Forces and potentials from energy bounds for ¹Σ⁺ and ³Σ⁺ in LiHeH₂⁵⁺ (line with spacings R, 3R/2 and R, R = 1.25 bohr)

Two electrons move in the continuum around fixed nuclei: Li, He, H(1) and H(2) lie on a line in that order, with spacings R, 3R/2 and R, where R = 1.25. In atomic units Ĥ = h₁ + h₂ + 1/r₁₂, with h = −∇²/2 − 3/r_Li − 2/r_He − 1/r_H(1) − 1/r_H(2). Energies omit the nuclear repulsion, 1/1.25 + 6/1.25 + 2/1.875 + 2/3.125 + 3/3.125 + 3/4.375 ≈ 8.952. The point group is C∞v, of whose rotations about the z axis only multiples of 45° are used to sort the states. In each of the sectors ¹Σ⁺ (totally symmetric) and ³Σ⁺, the levels are E₀ ≤ E₁ ≤ …, with each multiplet counted once. What does an enclosure of E₀ prove about the exact state?

Bounds are rounded outwards (lower ones and ρ down, upper ones up), and the factor 2λ + 2c − s is rounded up. Relative widths come from the printed numbers.

Certified lower bounds on the levels of h include −6.754 (1σ), −4.845 (2σ), −3.125 (3σ) and −2.542 (4σ). Their sums bound the levels of Ĥ, as the repulsion is positive. Bazley's projection, 1/r₁₂ ≥ (Q r₁₂ Q)⁻¹ with Q spanned by the pairs of 25 orbitals, restores part of it:

sector | some low configurations without repulsion | Bazley's E₀ ≥ | Bazley's E₁ ≥
¹Σ⁺ | (1σ)² −13.508, 1σ 2σ −11.599, 1σ 3σ −9.879 | −12.058 | −10.566
³Σ⁺ | 1σ 2σ −11.599, 1σ 3σ −9.879, 1σ 4σ −9.296 | −10.853 | −9.512

A normalized ψ of K correlated Gaussians has λ = ⟨Ĥ⟩ and r = (Ĥ − λ)ψ. Even with half its kinetic energy, h is certified to stay above −13.1. So with T the electrons' kinetic energy and any s > 0, Ĥ + c ≥ (T + s)/2 for c = 26.2 + s/2. Given ρ ≤ E₁ and μ ≥ ⟨r|(Ĥ + c)⁻¹|r⟩, the weighted Temple inequality bounds λ − E₀ by ε = μ(ρ + c)/(ρ − λ). Where Bazley's bound on E₀ is closer, ε is the distance to that. The part χ of ψ orthogonal to the exact state lies above ρ and has ⟨χ|Ĥ − E₀|χ⟩ ≤ ε, so ‖χ‖² ≤ b = ε/(ρ − λ) and ⟨χ|T|χ⟩ ≤ τ = 2ε + (2λ + 2c − s)b. By hydrogen's inequality ⟨χ|1/r|χ⟩ ≤ ‖χ‖‖∇χ‖, its 1/r₁₂ is at most √(bτ), and its Σ1/r over both electrons twice that. For an operator A ≥ 0, √⟨A⟩ obeys the triangle inequality, so the exact mean lies between the two values (√⟨ψ|A|ψ⟩ ± √⟨χ|A|χ⟩)², once the larger is divided by 1 − b. Each step is rounded outwards, with μ covering the rounding of λ, and each ± has one more unit in its last digit for the rounding of the root before it.

¹Σ⁺ has ρ = −10.566, s = 5 and c = 28.7. Some smaller bases give:

K | λ | μ | ε | b | τ | √(T in ψ) ± √τ | exact T
32 | −11.9428 | 0.00293 | 0.0386 | 0.0281 | 0.879 | 2.605 ± 0.939 | [2, 13]
64 | −11.94400 | 0.000306 | 0.00403 | 0.00293 | 0.0917 | 2.605 ± 0.304 | [5.2, 8.5]
128 | −11.944105 | 2.33×10⁻⁵ | 0.000307 | 0.000223 | 0.00698 | 2.6052 ± 0.0837 | [6.35, 7.24]

At K = 256 (34 s), λ = −11.9441126 and μ = 2.37×10⁻⁶. Rounding up, ε = 0.0000312, b = 0.0000312/1.3781126 = 2.27×10⁻⁵, τ = 2·0.0000312 + 28.52·2.27×10⁻⁵ = 0.000710 and √(bτ) = 0.000127.

A | mean in ψ | its root ± √(bound in χ) | exact mean | relative width
T | 6.78691 | 2.6052 ± 0.0268 | [6.64, 6.93] | 4.3%
1/r₁₂ | 1.36182 | 1.1670 ± 0.0114 | [1.335, 1.389] | 4.0%
Σ1/r_Li | 4.82676 | 2.1970 ± 0.0161 | [4.75, 4.90] | 3.1%
Σ1/r_He | 2.20121 | 1.4836 ± 0.0161 | [2.153, 2.250] | 4.4%
Σ1/r_H(1) | 0.71769 | 0.8472 ± 0.0161 | [0.690, 0.746] | 7.8%
Σ1/r_H(2) | 0.49246 | 0.7018 ± 0.0161 | [0.470, 0.516] | 9.3%

³Σ⁺ has ρ = −9.512, s = 5 and c = 28.7. Some smaller bases give:

K | λ | μ | ε | b | τ | √(T in ψ) ± √τ | exact T
32 | −10.8334 | 0.00365 | 0.0196 | 0.0149 | 0.498 | 2.706 ± 0.707 | [3.9, 11.9]
64 | −10.83484 | 0.000437 | 0.00634 | 0.00480 | 0.161 | 2.706 ± 0.403 | [5.3, 9.8]
128 | −10.835007 | 3.98×10⁻⁵ | 0.000578 | 0.000437 | 0.0146 | 2.706 ± 0.122 | [6.6, 8.1]

At K = 256 (33 s), λ = −10.8350213 and μ = 4.28×10⁻⁶. Rounding up, ε = 0.0000621, b = 0.0000621/1.3230213 = 4.70×10⁻⁵, τ = 2·0.0000621 + 30.73·4.70×10⁻⁵ = 0.00157 and √(bτ) = 0.000272.

A | mean in ψ | its root ± √(bound in χ) | exact mean | relative width
T | 7.32259 | 2.7060 ± 0.0398 | [7.10, 7.54] | 6.0%
1/r₁₂ | 0.73657 | 0.8582 ± 0.0166 | [0.708, 0.766] | 7.9%
Σ1/r_Li | 3.84637 | 1.9612 ± 0.0235 | [3.75, 3.94] | 4.9%
Σ1/r_He | 2.96061 | 1.7206 ± 0.0235 | [2.88, 3.05] | 5.7%
Σ1/r_H(1) | 0.87726 | 0.9366 ± 0.0235 | [0.833, 0.922] | 10%
Σ1/r_H(2) | 0.55659 | 0.7460 ± 0.0235 | [0.522, 0.593] | 13%

The total energy E is E₀ ∈ [λ − ε, λ] plus the centres' own [8.9523, 8.9524]. The virial theorem gives the force on a uniform stretch, −R dE/dR = E + ⟨T⟩:

state | E | E + ⟨T⟩ | dE/dR | the frame tends to
¹Σ⁺ | [−2.9919, −2.9917] | [3.6481, 3.9383] | [−3.16, −2.91] | expand
³Σ⁺ | [−1.8828, −1.8826] | [5.2172, 5.6574] | [−4.53, −4.17] | expand

The exact means are ordered as follows.
T: ¹Σ⁺ < ³Σ⁺
1/r₁₂: ³Σ⁺ < ¹Σ⁺
Σ1/r_Li: ³Σ⁺ < ¹Σ⁺
Σ1/r_He: ¹Σ⁺ < ³Σ⁺
Σ1/r_H(1): ¹Σ⁺ < ³Σ⁺
Σ1/r_H(2): ¹Σ⁺ < ³Σ⁺